Band bottom of a rectangular array of antidots with plane group p2mm

A particle in the infinite continuum has H = −∇²/(4π²) + V. The cell is spanned by perpendicular vectors of lengths 1 and 1.25. With centres in fractional coordinates, V = 3 in discs of radius 0.21 centred at (1/4, 0.3), (1/4, 0.7), (3/4, 0.3) and (3/4, 0.7); V = 3 in a disc of radius 0.1 centred at (0, 0); and V = 0 elsewhere. Bound its least energy E₀.

Bounds are rounded outwards (lower ones down, upper ones up), and each term in a sum's upper bound is rounded up. Percentage widths come from the printed numbers.

The discs fill f = 4×π×0.21²/1.25 ≈ 0.44334 and π×0.1²/1.25 ≈ 0.02513 of the cell. So ⟨V⟩ ≈ 1.4054, its variance is σ² ≈ 2.241, and 0 ≤ E₀ ≤ 1.406. Wave vectors are listed in the reciprocal basis, so exp(2πi G·r) is periodic for integers G = (h, j), and |G|² = h² + 0.64j². The ground state is periodic, and every wave but the constant has kinetic energy t = |G|² ≥ 0.64. Temple's bound fails, since 0.64 doesn't exceed ⟨V⟩. Capping all those t at 0.64 lowers H to 0.64 + V minus 0.64 times the projector on the constant. So E is a lower bound if 0.64 + V − E is positive, with harmonic mean at least 0.64. At E = 0.266 that mean is 1/(0.44334/3.374 + 0.02513/3.374 + 0.53153/0.374) ≈ 0.6410.

The Fourier coefficients are V(G) = Σ V f F S, where F = 2J₁(x)/x at x = 2π|G| × radius, and S is the mean of exp(−2πi G·r) over the centres. Let w sum |V(G)|² over a set of equivalent G, so that by Parseval the w total σ². Off the constant, H ≥ t, so by the Schur complement any E below 0.64 with Σ w/(t − E) ≤ ⟨V⟩ − E is a lower bound. Try E = 0.328, with F and w calculated from unrounded values:

G | count | t | x | F | S | w | w/(t − 0.328) ≤
(0, 1) | 2 | 0.64 | 1.06, 0.50 | 0.867, 0.969 | −0.309, 1 | 0.16053 | 0.5146
(1, 0) | 2 | 1 | 1.32, 0.63 | 0.798, 0.951 | 0, 1 | 0.0103 | 0.0154
(1, 1) | 4 | 1.64 | 1.69, 0.80 | 0.683, 0.921 | 0, 1 | 0.0193 | 0.0148
(0, 2) | 2 | 2.56 | 2.11, 1.01 | 0.537, 0.879 | −0.809, 1 | 0.5239 | 0.2348
(1, 2) | 4 | 3.56 | 2.49, 1.19 | 0.401, 0.834 | 0, 1 | 0.0158 | 0.0049
(2, 0) | 2 | 4 | 2.64, 1.26 | 0.348, 0.815 | −1, 1 | 0.3232 | 0.0881
(2, 1) | 4 | 4.64 | 2.84, 1.35 | 0.278, 0.788 | 0.309, 1 | 0.1208 | 0.0281
(0, 3) | 2 | 5.76 | 3.17, 1.51 | 0.173, 0.741 | 0.809, 1 | 0.1177 | 0.0217

The remaining 0.9495, or 42% of σ², has t ≥ 6.56 and adds at most 0.1524. The total, 1.0748, is under ⟨V⟩ − E ≥ 1.0774, so E₀ ≥ 0.328, which beats 0.266.

Now keep all waves below t = Λ, and write [g] for a function's matrix in them. Schur's bound subtracts ([V²] − [V]²)/(Λ − E) from [V]. Capping the kinetic energy at Λ replaces [V] by [1/(Λ + V − E)]⁻¹ − Λ + E, since a positive g is at least [1/g]⁻¹. Either way, E is a lower bound if t plus that matrix has no eigenvalue below E.

waves | Λ | Ritz (upper) | Schur | capped | width/(⟨V⟩ − E₀) | time
1 | 0.640 | 1.41 | −0.53 | 0.26 | 186% | 5 ms
9 | 2.56 | 0.99 | 0.33 | 0.62 | 60% | 5 ms
23 | 6.56 | 0.827 | 0.712 | 0.742 | 14% | 7 ms
71 | 18.6 | 0.793 | 0.777 | 0.778 | 2.4% | 17 ms
199 | 51.6 | 0.7884 | 0.7851 | 0.7852 | 0.52% | 69 ms
603 | 153 | 0.78754 | 0.78692 | 0.78693 | 0.099% | 0.7 s

So 0.78693 ≤ E₀ ≤ 0.78754. From 71 waves on, the width falls about as Λ^−1.5. The Ritz state has kinetic energy 0.42, and 9.8% and 2.3% of its weight in the two sets of discs, which fill 44% and 2.5%.

Second-order perturbation theory has Σw/t ≈ 0.2508 + 0.0103 + 0.0118 + 0.2046 + 0.0044 + 0.0808 + 0.0260 + 0.0204, plus at most 0.1448. Its energy, in [0.651, 0.797], isn't placed on either side of E₀ by these bounds.

At other strengths:

V scaled by | ⟨V⟩ | capped, one wave | E₀ from 199 waves
−1 | −1.405 | −2.694 | [−1.9098, −1.9052]
0.25 | 0.351 | 0.186 | [0.3078, 0.3082]
1 | 1.405 | 0.266 | [0.7852, 0.7884]
4 | 5.622 | 0.291 | [1.201, 1.218]